An organic radical with 22 nuclei, in a field

An electron spin 1/2 has H = 100 Sᶻ + Σ A S·I (model values, MHz) with 9 × ²H (I = 1, A = 10), 6 × ¹H (I = 1/2, A = 6), 6 × ²H (I = 1, A = −1) and 1 × ¹⁴N (I = 1, A = −20). Bound the lowest energy E at M = Sᶻ + Σ Iᶻ = −27/2, 1/2 and 27/2.

Bounds are rounded outwards (lower ones down, upper ones up), and the pieces' minima and the coefficients in Hψ/ψ are rounded down. Gains and percentages come from the printed bounds.

A star of bonds has no sign problem, so by Perron–Frobenius each group's total spin K is maximal in the lowest state, K = (9, 3, 6, 1). Give each a piece A S·K + βSᶻ − μm, with m = Sᶻ + Kᶻ. These sum to H − μM if Σβ = 100 + 3μ, and then E ≥ μM + the sum of their minima. Their lower Breit–Rabi levels are −A/4 − μm − ½√(A²(K+½)² + 2Aβm + β²), or AK/2 ± β/2 − μm in the stretched states m = ±(K+½). With μ = 0, β = (64, 36, 0, 0) gives E ≥ −79.962 − 28.038 − 3.000 − 10.000 = −121 at every M.

Barta's bound is E ≥ min Hψ/ψ for any ψ > 0, with the off-diagonal elements made negative. View a group as 2K qubits with n up, and take ψ = Π zⁿ. To the diagonal energy, flip-flops add −Σ|A|z(2K − n)/2 with the electron up, and −Σ|A|n/(2z) with it down.

M = −27/2. The basis state Sᶻ = −1/2, Kᶻ = (−3, −3, −6, −1) gives E ≤ −(100 − 10×3 − 6×3 + 1×6 + 20×1)/2 = −39. With μ = −4.8 the minima are:
  A = 10, β = 85, at m = −9/2: −2.5 − 21.6 − ½√(95² − 7650 + 85²) ≥ −70.469
  A = 6, β = 22, at m = −5/2: −1.5 − 12 − ½√(21² − 660 + 22²) ≥ −21.640
  A = −1, β = −10, at m = −13/2 (stretched): −3 + 5 − 31.2 ≥ −29.200
  A = −20, β = −11.4, at m = −1/2: 5 − 2.4 − ½√(30² − 228 + 11.4²) ≥ −11.560
So E ≥ −70.469 − 21.640 − 29.200 − 11.560 + 64.8 = −68.069. With z = (0.7, 0.33, 0.04, 0.95), Hψ/ψ is at least:
  electron up, Σn = 5: −79.18 + 8.5n₁ + 3.99n₂ − 0.48n₃ − 0.5n₄, least at (0, 0, 3, 2): −81.62
  electron down, Σn = 6: −9 − 12.143n₁ − 12.091n₂ − 12n₃ − 0.527n₄, least at (6, 0, 0, 0): −81.858
So E ≥ −81.858 by Barta. Diagonalizing 110 states certifies [−65.165, −65.164], with ⟨Kᶻ⟩ ≈ (−4.11, −2.40, −5.98, −0.75).

M = 1/2. The basis state Sᶻ = −1/2, Kᶻ = (9, −1, −6, −1) gives E ≤ −(100 + 10×9 − 6×1 + 1×6 + 20×1)/2 = −105. With μ = −2.3 the minima are:
  A = 10, β = 71.1, at m = 13/2: −2.5 + 14.95 − ½√(95² + 9243 + 71.1²) ≥ −63.910
  A = 6, β = 35, at m = 3/2: −1.5 + 3.45 − ½√(21² + 630 + 35²) ≥ −22.009
  A = −1, β = −7, at m = −13/2 (stretched): −3 + 3.5 − 14.95 ≥ −14.450
  A = −20, β = −6, at m = −3/2 (stretched): −10 + 3 − 3.45 ≥ −10.450
So E ≥ −63.910 − 22.009 − 14.450 − 10.450 − 1.15 = −111.969. With z = (1.7, 2.4, 1, 1), Hψ/ψ is at least:
  electron up, Σn = 19: −213.2 + 13.5n₁ + 10.2n₂, least at (0, 5, 12, 2): −162.2
  electron down, Σn = 20: −9 − 7.942n₁ − 4.25n₂, least at (18, 2, 0, 0): −160.456
So E ≥ −162.2 by Barta. Diagonalizing 540 states certifies [−110.4499, −110.4498], with ⟨Kᶻ⟩ ≈ (6.97, 0.90, −5.98, −0.94).

M = 27/2. The basis state Sᶻ = −1/2, Kᶻ = (9, 3, 3, −1) gives E ≤ −(100 + 10×9 + 6×3 − 1×3 + 20×1)/2 = −112.5. With μ = 0.53 the minima are:
  A = 10, β = 48, at m = 17/2: −2.5 − 4.505 − ½√(95² + 8160 + 48²) ≥ −76.807
  A = 6, β = 31, at m = 5/2: −1.5 − 1.325 − ½√(21² + 930 + 31²) ≥ −26.971
  A = −1, β = 20.59, at m = 5/2: 0.25 − 1.325 − ½√(6.5² − 102.95 + 20.59²) ≥ −10.605
  A = −20, β = 2, at m = −3/2 (stretched): −10 − 1 + 0.795 ≥ −10.205
So E ≥ −76.807 − 26.971 − 10.605 − 10.205 + 7.155 = −117.433. With z = (6.3, 11, 74, 1.1), Hψ/ψ is at least:
  electron up, Σn = 32: −1222 + 36.5n₁ + 36n₂ + 36.5n₃ + n₄, least at (18, 6, 6, 2): −128
  electron down, Σn = 33: −9 − 5.794n₁ − 3.273n₂ + 0.493n₃ + 0.909n₄, least at (18, 6, 9, 0): −128.493
So E ≥ −128.493 by Barta. Diagonalizing 110 states certifies [−115.0168, −115.0167], with ⟨Kᶻ⟩ ≈ (8.97, 2.99, 3.01, −0.98).

Each bound's distance from the upper end of E's enclosure, relative to that end's gain below the basis state. The last two bounds optimize a log ψ that is quadratic in the n's:
M | gain | pieces | Barta | quadratic, lower | quadratic, upper
−27/2 | 26.164 | 11% | 64% | −65.210 (0.18%) | −65.164 (<0.01%)
1/2 | 5.4498 | 28% | 950% | −111.70 (23%) | −110.4409 (0.16%)
27/2 | 2.5167 | 96.0% | 535% | −115.93 (36%) | −115.0151 (0.064%)